Frustrating spins 1/2 and 1 on an 8-site fragment of the body-centred cubic lattice

Sites 1, 2, 4, 5, 8 have spin s = 1; sites 3, 6, 7 have spin s = 1/2. H = Σ J Sᵢ·Sⱼ over 10 bonds:
J = 2 on 1–3, 2–3, 3–5, 4–6, 5–7, 6–8
J = −1 on 6–7
J = x on 1–4, 2–4, 3–6
As x rises from 0, bound the first point x* at which the ground state's total spin changes.

Bounds are rounded outwards (lower ones down, upper ones up), and the intercepts and slopes of the states' lines are rounded up. Percentages come from the printed bounds.

Write H = A + xB. For x ≤ 0, Lieb–Mattis applies to the sublattices {1,2,4,5,8} and {3,6,7}, of spins 5×1 = 5 and 3×1/2 = 3/2, so S = 7/2. Let E be the lowest energy with S = 7/2, and F that of the other 6 sectors. Certified diagonalization (<0.1 s) gives, at x = 0:
S | multiplets | energy ≥ | slope ⟨B⟩ ≤
1/2 | 72 | −8.750 | −2.679
3/2 | 106 | −8.785 | −1.783
5/2 | 94 | −8.840 | −0.279
7/2 | 58 | −8.911 | 1.840
9/2 | 25 | −6.012 | 1.817
11/2 | 7 | −1.332 | 1.759
13/2 | 1 | 5.749 | 2.251

Split B into solvable pieces, with S(…) summing spins:
  S₄·S(1,2) ≥ −1×(2 + 1) = −3
  S₃·S₆ ≥ −(1/2)×(1/2 + 1) = −0.75
So B ≥ −3 − 0.75 = −3.75. By Weyl, F ≥ −8.84 − 3.75x while E's state at x = 0 gives E ≤ −8.91 + 1.84x, so x* ≥ 0.07/5.59 ≥ 0.0125.

E and F are concave, so they lie above their chords and below their states' lines ⟨A⟩ + x⟨B⟩. The spin holds while one of E's lines is under F's chords, and has changed once one of F's lines is under E's chords. A coarse scan first finds the spin changed at x = 0.5, so start there.
x = 0.5: E ≥ −8.07 with line −8.803 + 1.468x, and F ≥ −10.149 (S = 1/2) with line −8.702 − 2.891x.
  −8.91 + 1.84x minus F's chord is −0.07 at 0 and 2.159 at 0.5, so x* ≥ 0.5×0.07/2.229 ≥ 0.015.
  S = 5/2's line from x = 0, −8.839 − 0.279x, minus E's chord is 0.072 at 0 and −0.9085 at 0.5, so x* ≤ 0.5×0.072/0.9805 ≤ 0.037.
x = 0.03: E ≥ −8.8558 with line −8.9104 + 1.8252x, and F ≥ −8.8502 (S = 5/2) with line −8.8379 − 0.4072x.
  [0, 0.03] is safe: at worst, at 0.03, −8.855 < −8.851.
  −8.9104 + 1.8252x minus F's chord is −0.005444 at 0.03 and 2.1512 at 0.5, so x* ≥ 0.03 + 0.47×0.005444/2.156644 ≥ 0.0311.
  −8.8379 − 0.4072x minus E's chord is 0.005684 at 0.03 and −0.9715 at 0.5, so x* ≤ 0.03 + 0.47×0.005684/0.977184 ≤ 0.0328.
x = 0.0335: E ≥ −8.8494 with line −8.9104 + 1.8235x, and F ≥ −8.8517 (S = 5/2) with line −8.8374 − 0.4214x.
  −8.9104 + 1.8235x minus F's chord is −0.005495 at 0.03 and 0.00238725 at 0.0335, so x* ≥ 0.03 + 0.0035×0.005495/0.00788225 ≥ 0.03243.
  −8.8379 − 0.4072x minus E's chord is 0.005684 at 0.03 and −0.0021412 at 0.0335, so x* ≤ 0.03 + 0.0035×0.005684/0.0078252 ≤ 0.03255.
x = 0.0325: E ≥ −8.8512 with line −8.9104 + 1.824x, and F ≥ −8.8512 (S = 5/2) with line −8.8376 − 0.4174x.
  −8.9104 + 1.8235x minus F's chord is −0.005495 at 0.03 and 0.00006375 at 0.0325, so x* ≥ 0.03 + 0.0025×0.005495/0.00555875 ≥ 0.03247.
  −8.8376 − 0.4174x minus E's chord is 0.0000345 at 0.0325 and −0.0021829 at 0.0335, so x* ≤ 0.0325 + 0.001×0.0000345/0.0022174 ≤ 0.03252.

So 0.03247 ≤ x* ≤ 0.03252. The width is 0.15% of the lower end, and Weyl's bound reached 38% of that end. To first order in x, S = 5/2 would cross at (−8.84 + 8.911)/(1.84 + 0.279) ≈ 0.0335. Classical spins start to cant near 0.0616. Further diagonalization finds a ground state with S = 5/2 at x = 0.0326; S = 1/2 at x = 0.5, 1, 1.5, 2, 3, 5 and 10.